Is there a gap in a four-state chain with the moves 01 ↔ 10, 11 ↔ 12 and 23 ↔ 31?

Each site of an infinite chain has the states |0⟩, |1⟩, |2⟩, |3⟩, and H = Σhᵢ, where hᵢ acts on 2 consecutive sites as P₁ + P₂ + P₃, with orthogonal projectors on
P₁: 2|01⟩ − 3|10⟩
P₂: |11⟩ − |12⟩
P₃: |23⟩ − |31⟩
Bound Δ, the infimum of the positive spectrum over all finite defects and domain walls between zero-energy states.

All bounds are rounded outwards (lower ones down, upper ones up). The percentage after “at least” comes from the printed bounds, and is rounded down.

The moves conserve the counts N(1) + N(2) and N(3). Up to period 3, the repeating patterns on which no term acts are 0, 2, 3, 02, 03, 002, 003, 022, 032, 033 and 132.

Upper bounds. H maps a finite defect in such patterns only to other shapes and positions of it, and any positive level among these is at least Δ (z is the Bloch phase per step, tried at ±1). A search of hundreds of defects for low levels gave these examples:
- …000 2 333… and …000 31 333… form a closed class, which stays in place. On it 2H = [[1,−1], [−1,1]]. Here there is 1 zero mode, and the next level is 1.
- …000 1 000… only hops, in steps of 1. On it 13H = 13 − 6z − 6z⁻¹. At z = 1 this is 1/13.
- …000 222 333… belongs to a closed class of 32 shapes, which stays in place. Here there is 1 zero mode, and the next level is at most 0.02925.
- …000 2222 333… reaches 169 shapes. Keeping 3, 10, 40, 169 of them, always adding the narrowest neighbour (widths up to 5, 5, 6, 8), and minimizing ⟨H²⟩/⟨H⟩, which ignores zero modes, gives Δ ≤ 0.260, 0.148, 0.0617, 0.00828.

On 3 sites, h₁+h₂ splits the strings on which it acts into connected classes:
001 010 100: [[4,−6,0], [−6,13,−6], [0,−6,9]]/13, eigenvalues 0, 7/13, 19/13
011 012 101 102 110 120: [[21,−13,−12,0,0,0], [−13,21,0,−12,0,0], [−12,0,26,0,−12,0], [0,−12,0,18,0,0], [0,0,−12,0,31,−13], [0,0,0,0,−13,13]]/26, characteristic polynomial x(13x − 7)(x − 1)(13x − 19)(26x² − 52x + 9), eigenvalues 0, (26 − √442)/26, 7/13, 1, 19/13, …
013 103 (and 5 more with this spectrum): [[4,−6], [−6,9]]/13, eigenvalues 0, 1
111 112 121 122: [[2,−1,−1,0], [−1,2,0,−1], [−1,0,1,0], [0,−1,0,1]]/2, characteristic polynomial x(x − 1)(2x² − 4x + 1), eigenvalues 0, (2 − √2)/2, 1, (2 + √2)/2
113 123 131: [[1,−1,0], [−1,2,−1], [0,−1,1]]/2, eigenvalues 0, 1/2, 3/2
223 231 232 311 312: [[1,−1,0,0,0], [−1,2,0,−1,0], [0,0,1,0,−1], [0,−1,0,2,−1], [0,0,−1,−1,2]]/2, characteristic polynomial x(4x² − 6x + 1)(4x² − 10x + 5), eigenvalues 0, (3 − √5)/4, (5 − √5)/4, (3 + √5)/4, (5 + √5)/4
230 301 310: [[13,0,−13], [0,8,−12], [−13,−12,31]]/26, characteristic polynomial x(26x² − 52x + 17), eigenvalues 0, (26 − 3√26)/26, (26 + 3√26)/26

Lower bounds. Let εₘ be the least nonzero level of m consecutive terms with open ends. Terms more than 1 apart commute, so their products are ≥ 0, and ‖h‖ ≤ 1. Squaring the block and adding its translates, as Knabe did, then gives Δ ≥ (mεₘ − 1)/(m − 1), which no length below makes positive. A semidefinite program also looks for a γ for which H² − γH splits into positive m-term pieces and positive distant products, so Δ ≥ γ.
m | largest matrix | εₘ ≥ | in the class of | unknowns in the program | γ | seconds
2 | 6 | 0.1909 | 223 | 3 | fails (≈ −0.61) | 0.02
3 | 16 | 0.0713 | 1113 | 46 | fails (≈ −0.14) | 0.09
4 | 40 | 0.0378 | 22233 | 519 | fails (≈ −0.072) | 0.5
5 | 120 | 0.0150 | 111133 | 5454 | fails (≈ −0.037) | 46

So Δ ≤ 0.00828, and none of these lower bounds is positive. The level ε₅ exceeds Δ by at least 81%.